Five s and d bosons between the U(5), O(6) and SU(3) limits: the lowest L = 4 level

In the interacting boson model of a nucleus, five bosons occupy one s and five d states. With n_d the number of d bosons, d̃_m = (−1)^m d_(−m) and T_k = [d† × d̃] coupled to rank k,
H = 40 n_d − Q·Q − 2 T₃·T₃, Q = d†s + s†d̃ − 0.4 (√7/2) T₂,
in units of the quadrupole strength. Bound E, the lowest energy with angular momentum L = 4.

After allowing for any numerical error, bounds are rounded outwards (lower ones down, upper ones up). Gaps come from the printed numbers.

Q = 0.6 Q′ + 0.4 Q″ mixes generators of O(6) and SU(3), so Q·Q = 0.6 Q′·Q′ + 0.4 Q″·Q″ − 0.42 T₂·T₂. In the labels σ of O(6) and τ of O(5), Q′·Q′ = σ(σ + 4) − τ(τ + 3), while Q″·Q″ = C/2 − 3L(L + 1)/8 with the SU(3) Casimir C = λ² + μ² + λμ + 3λ + 3μ, and T₂·T₂ = [4n_d(n_d + 5) − 4τ(τ + 3) + L(L + 1)]/14. Also T₃·T₃ = τ(τ + 3)/2 − L(L + 1)/10. So at L = 4, H = f − 0.6 σ(σ + 4) − 0.2 C, with f = 40.6 n_d + 0.12 n_d² − 0.52 τ(τ + 3) + 7.6, and E is at least the sum of the parts' minima. This L allows τ = 2, 3, 4, 5 with n_d = τ, τ + 2, …, and f is least at n_d = 2, τ = 2. With σ ≤ 5 and C ≤ 10·13 (at λ = 10, μ = 0), E ≥ 84.08 − 27 − 26 ≥ 31.08. The first two parts both conserve τ, and together are tridiagonal in n_d, since σ(σ + 4) = 5·9 − P†P with P = d̃·d̃ − s². At τ = 2 the diagonal is (60.68, 150.52) and the off-diagonal −0.6·(√108), with no eigenvalue below 60.24. Next, τ = 3 has none below 95.15, τ = 4 none below 130.36 and τ = 5 none below 165.80. So E ≥ 60.24 − 26 ≥ 34.24.

H is also a sum over 10 pairs, once one-body terms are shared among 4 partners. On the pair states (s², d²) of spin 0, (sd, d²) of spin 2 and d² of spin 4, the pair Hamiltonian, rounded so that its lowest eigenvalues can only fall, is [−2.5, −4.4722; −4.4722, 23], [5.73, 1.4967; 1.4967, 14.88] and 17.4, with lowest eigenvalues ≥ −3.2616, 5.4914 and 17.4. So E ≥ 10·(−3.2616) ≥ −32.62. Fixing ⟨L·L⟩ = 20 gives 7.34. Subtracting the best squares of one-body operators first gains next to nothing, and gives 7.34.

The lowest L = 4 states of the three symmetry limits, and diagonalization (16 states), give upper bounds. The relaxations' moments are uncertified.
source | bound on E | ⟨n_d⟩ | ⟨n_d²⟩ | ⟨Q·Q⟩ | ⟨T₃·T₃⟩
U(5) vibrator | ≤ 44.29 | 2.00 | 4.00 | 29.72 | 3.00
O(6) γ-soft rotor | ≤ 57.85 | 2.50 | 7.00 | 36.16 | 3.00
SU(3) rotor | ≤ 85.44 | 3.33 | 12.06 | 38.09 | 4.90
diagonalization | ≤ 42.43 | 2.05 | 4.26 | 33.25 | 3.07
with squares (30 ms) | ≥ 7.34 | 0.99 | 4.95 | 29.20 | 1.52
pairs and L·L (20 ms) | ≥ 7.34 | 0.99 | 4.95 | 29.20 | 1.52
So 34.24 ≤ E ≤ 42.43, with the lower bound from the tridiagonal matrices. Relative to the quadrupole energy 33.25, the gaps are 34% for the separate Casimirs, 25% for the tridiagonal bound, 106% for pairs with ⟨L·L⟩ fixed and 106% with squares. Those last two fix only the mean of L·L, and mixing 2/11 of the true L = 10 level into the L = 0 one meets that at the energy (2/11)·174.00 + (9/11)·(−27.62) ≈ 9.04, which no positivity condition could exclude.

Two lower bounds and the upper bound, for even L up to 8:
L | tridiagonal | with squares | E ≤
0 | −41.91 | −27.65 | −27.62
2 | −5.60 | −17.92 | 5.58
4 | 34.24 | 7.34 | 42.43
6 | 77.51 | 48.08 | 82.84
8 | 124.12 | 103.63 | 126.72
E(2) − E(0) lies between 22.02 and 33.23, and the ratio [E(4) − E(0)]/[E(2) − E(0)] between 1.86 and 3.19, which excludes a rigid rotor's 10/3.